Delsarte–Yudin bounds for 27 particles on a circle with the flat-topped repulsion exp(−r³)

N = 27 classical particles lie on the unit circle in ℝ², and r is the chord between two. The energy E sums exp(−r³) over all 351 pairs, and E₀ is its minimum. Particles may coincide.

Bounds are rounded outwards (lower ones down, upper ones up). Gaps and the slack on the trial come from the printed bounds, and shares of the slack are rounded so that they add up.

Write exp(−r³) as f(t), with t = x·y = 1 − r²/2. For a pair at the angle θ put P_k(t) = cos kθ. By the addition theorem, each structure factor S_k = 1 + (2/27) Σ_pairs P_k(t) is a sum of squares. For h = Σ c_k P_k,
E = 364.5 c₀ − 13.5 h(1) + Σ_pairs (f − h) + 13.5 Σ_(k≥1) c_k S_k,
so E₀ ≥ 364.5 c₀ − 13.5 h(1) if h ≤ f and c₁, c₂, … ≥ 0. Numerically f = 0.301 + 0.479 P₁ + 0.230 P₂ + 0.0464 P₃ − 0.0201 P₄ − 0.0212 P₅ − 0.00941 P₆ + … The negative P₄ term rules out h = f.

Linear programs find h, and interval arithmetic proves h ≤ f. The dual optimum (uncertified) gives a particle w partners at each contact point t, and its first negative S_k shows the least degree worth trying next.
degree | t (w) with w ≥ 0.01 | f(t) | lower bound | next S_k ≤ −0.002 (k ≤ 30) | seconds
1 | −0.038 (26) | 0.05 | 17.5 | S₂ = −25 | 0.08
2 | −1 (8.8), 0.425 (16.5), 1 (0.77) | 0.0003, 0.291, 1 | 75.1 | S₃ = −23 | 0.05
3 | −0.874 (9.2), 0.169 (11.6), 1 (5.1) | 0.001, 0.117, 1 | 87.51 | S₆ = −9.2 | 0.05
6 | −1 (3), −0.781 (6.6), 0.184 (11.3), 1 (5.1) | 0.0003, 0.001, 0.124, 1 | 87.715 | S₇ = −7.9 | 0.06
8 | −1 (0.41), −0.932 (6.8), −0.494 (2.8), 0.177 (10.9), 1 (5.2) | 0.0003, 0.001, 0.006, 0.121, 1 | 87.921 | S₁₁ = −1.8 | 0.07
11 | −0.94 (7.1), −0.5 (2.8), 0.174 (10.9), 1 (5.2) | 0.0005, 0.006, 0.12, 1 | 87.921 | – | 0.08

The best of 300 descents puts the particles on 5 sites, to within r = 0.02: 2 sites holding 6 and 3 sites holding 5. Pairs of sites lie at t = −0.866 (×2), −0.783 (×2), −0.731 (×1), 0.225 (×1), 0.292 (×2), 0.367 (×2). Its S_k start 0.019, 0.0059, 0.047, 0.97, 26, 0.52. Its verified energy gives 87.921 ≤ E₀ ≤ 88.535. Random positions average 105.60, so the correlation energy (the amount that the upper bound saves) is 17.07. Relative to the correlation energy, the gap is 416% at degree 1, 79% at 2, 6.0% at 3, 4.8% at 6, 3.6% at 8 and 3.6% at 11.

A short certificate is exactly
h = 0.27809 + 0.4425 P₁ + 0.216 P₂ + 0.0537 P₃ + 0.0051 P₆ + 0.0037 P₇ + 0.0009 P₈,
with h ≤ f proved on 20 subintervals. It has h(1) = 0.99999 against f(1) = 1, so E₀ ≥ 87.863. Its slack on the trial is 0.672. From unrounded values, the S_k supply 30.6% of that, including S₁ (17.2%), S₂ (2.5%), S₃ (5.1%) and S₆ (5.4%). The table shares out the rest, assigning the trial's pairs to the nearest local minimum of f − h.
t | P₁, P₂, P₃, P₆, P₇, P₈ | f | h | pairs | share of slack
−1 | −1, 1, −1, 1, −1, 1 | 0.00034 | 0.00019 | 0 | 0%
−0.972 | −0.972, 0.89, −0.757, 0.147, 0.089, −0.321 | 0.00040 | 0.00025 | 145 | 6.1%
−0.479 | −0.479, −0.541, 0.997, 0.99, −0.348, −0.657 | 0.00617 | 0.00598 | 0 | 0%
0.179 | 0.179, −0.936, −0.514, −0.471, −0.952, 0.131 | 0.12196 | 0.12172 | 146 | 63.2%
1 | 1, 1, 1, 1, 1, 1 | 1.00000 | 0.99999 | 60 | 0.1%

The same h gives E₀ ≥ 0.139045N² − 0.499995N for every N.
N | lower | trial's sites × occupancy | upper
25 | 74.403 | 5×5 | 74.753
26 | 80.994 | 1×6 + 4×5 | 81.584
27 | 87.863 | 2×6 + 3×5 | 88.535
28 | 95.011 | 4×7 | 95.618
29 | 102.436 | 4×6 + 1×5 | 103.083

Must particles come close? If all pairs have r ≥ r₀, h ≤ f is only needed there, and degree 30 gives E ≥ 87.955 for r₀ = 0.02, E ≥ 88.128 for r₀ = 0.05 and E ≥ 90.17 for r₀ = 0.1. The last exceeds the upper bound, so every ground state has a pair with r < 0.1.